The Hartree–Fock weight in triplet HBCO, from energy moments

HBCO is linear, in the order H–B–C–O along z. It has B–H = 1.18 Å, B–C = 1.41 Å and C–O = 1.17 Å. Ĥ is the Coulomb Hamiltonian of 8 electrons (12 more are frozen) in 9 orbitals: 7σ² 1π⁴ 2π² of Hartree–Fock (ROHF) in cc-pVDZ, and the lowest 4 of the 5 virtual combinations closest to the STO-3G space. Its rounded integrals define a finite-basis problem, not the continuum one. Energies are in mEh, with totals counted from E(ROHF) = −137.927 Eh. The spin-averaged Fock levels are 7σ −613 (49% on B), 1π −609 (69% on O), 2π −148 (60% on B), 3π 333 (47% on C), 8σ 423 (48% on B) and 9σ 750 (34% on C). Percentages are uncertified weights of orbitals on atoms and, below, of vectors in excitations i → a of the ROHF determinant (only the largest are listed).

ψ is the lowest of 1902 ³A₂ states (in C₂v), with energy E₀. Bound w = |⟨Φ|ψ⟩|², for the ROHF determinant Φ, from its Lanczos coefficients a_k (diagonal) and b_k, which encode its energy moments, and a sharp floor under the second level. Bounds are rounded outwards. Widths are taken from the printed bounds; other table entries, intermediate steps and diagnostics use unrounded values.

As exceptions, (V/D)², the share of the variance and the share of the slack come from the printed numbers.

The second ³A₂ level (83% 1π → 2π), rounded down, is β = 159. A verified Cholesky factorization of Ĥ − β plus a rank-one term proves that only ψ lies below it (this step needs the whole matrix, and is not timed below). So w is Φ's whole weight below 159. These are the heaviest excitations in ψ, each with the norm V and mean energy D of its part of ĤΦ, and the first-order weight (V/D)² (all uncertified):
excitation | coupling V | energy D | (V/D)² | weight in ψ
1π² → 2π 3π | 139 | 1384 | 0.010 | 0.014
1π² → 3π² | 170 | 1706 | 0.0099 | 0.013
2π² → 3π² | 82 | 683 | 0.014 | 0.011
1π → 3π | 65 | 842 | 0.0060 | 0.0064
1π → 2π | 0 | – | 0 | 0.0057

Their V² make up 68% of the variance, b₁² = 294.88². With a₁ = 0, Cantelli's inequality gives w ≥ 159²/(159² + 294.88²) ≈ 0.225. Next, a₂ = 1460.51, so the Ritz values are 730.255 ∓ √(730.255² + 294.88²) = −57.29 and 1517.80. As E₀ is below the first, averaging (Ĥ − 1517.80)² in Φ gives w ≤ (294.88² + 1517.80²)/1575.09² ≈ 0.964 (Gauss). For the other side, the pivots of the Lanczos matrix minus β start from d₁ = −159, with d₂ = 1460.51 − 159 + 294.88²/159 = 1848.4. Closing the chain with a* = β + b₂²/d₂ = 159 + 723.83²/1848.4 = 442.5 makes β an eigenvalue, with the levels −129.2, 159 and 1873.1 (Gauss–Radau) and the lowest eigenvector (1, −0.4381, 0.5547). No spectrum with these moments has less weight below β (Chebyshev–Markov–Stieltjes), so w ≥ 1/(1 + 0.4381² + 0.5547²) ≈ 0.666.

Repeating this for 10 steps (18 ms to find a_k and b_k), the lowest levels also enclose E₀ (Lehmann, Ritz). The last column uses the uncertified w = 0.93151:
k | a_k | b_k | d_k | a* | E₀ ≥ | E₀ ≤ | w ≥ | w ≤ | width/(1 − w)
1 | 0 | 295 | −159 | −388 | −546.9 | 0 | 0.225 | 1 | 11
2 | 1461 | 724 | 1848 | 442 | −129.2 | −57.2 | 0.666 | 0.964 | 4.4
3 | 2472 | 1238 | 2029 | 914 | −84.3 | −65.8 | 0.843 | 0.949 | 1.5
4 | 2656 | 1286 | 1741 | 1109 | −75.0 | −68.7 | 0.897 | 0.941 | 0.64
5 | 3320 | 1582 | 2211 | 1291 | −71.9 | −69.6 | 0.918 | 0.937 | 0.28
6 | 2985 | 1359 | 1694 | 1249 | −70.96 | −70.09 | 0.9266 | 0.9348 | 0.12
7 | 3085 | 1684 | 1835 | 1704 | −70.66 | −70.26 | 0.9295 | 0.9337 | 0.061
8 | 3100 | 1576 | 1396 | 1940 | −70.57 | −70.36 | 0.9304 | 0.9328 | 0.035
9 | 3547 | 1605 | 1608 | 1761 | −70.519 | −70.428 | 0.9309 | 0.9322 | 0.019
10 | 3306 | 1603 | 1545 | 1823 | −70.501 | −70.457 | 0.93117 | 0.93184 | 0.0098

At k = 3, 84% of the slack is in the lower bound, whose spectrum puts 0.12 at 159. The true second level has no weight, and the heaviest excited levels have 0.0062 at 197 (62% 1π → 2π), 0.0083 at 559 (41% 2π² → 3π²) and 0.011 at 746 (40% 1π → 3π), uncertified. Lowering β to 44 or −25 would leave w ≥ 0.645 or 0.209. Knowing E₀ = −70.48 would give Eckart's w ≥ 159/229.48 ≈ 0.692, and Gordon's w ≤ 1/(1 + (70.48/294.88)²) ≈ 0.946, and then [0.893, 0.938] at k = 2, [0.920, 0.935] at k = 3 and [0.9278, 0.9330] at k = 4.

Varying B–C, with new orbitals each time:
B–C | b₁ | a₂ | b₂ | β | w ≥ (Cantelli) | w at k = 2 | w later | heaviest excitation
1.20 Å | 296 | 1474 | 705 | 135 | 0.172 | [0.630, 0.964] | [0.9307, 0.9341] at k = 8 | 1.2% 1π² → 2π 3π
1.41 Å | 295 | 1461 | 724 | 159 | 0.225 | [0.666, 0.964] | [0.9295, 0.9337] at k = 7 | 1.4% 1π² → 2π 3π
1.60 Å | 301 | 1444 | 729 | 135 | 0.167 | [0.607, 0.962] | [0.9257, 0.9297] at k = 7 | 1.8% 1π² → 3π²
1.90 Å | 315 | 1431 | 729 | 99 | 0.090 | [0.503, 0.958] | [0.9211, 0.9255] at k = 7 | 2.9% 1π² → 3π²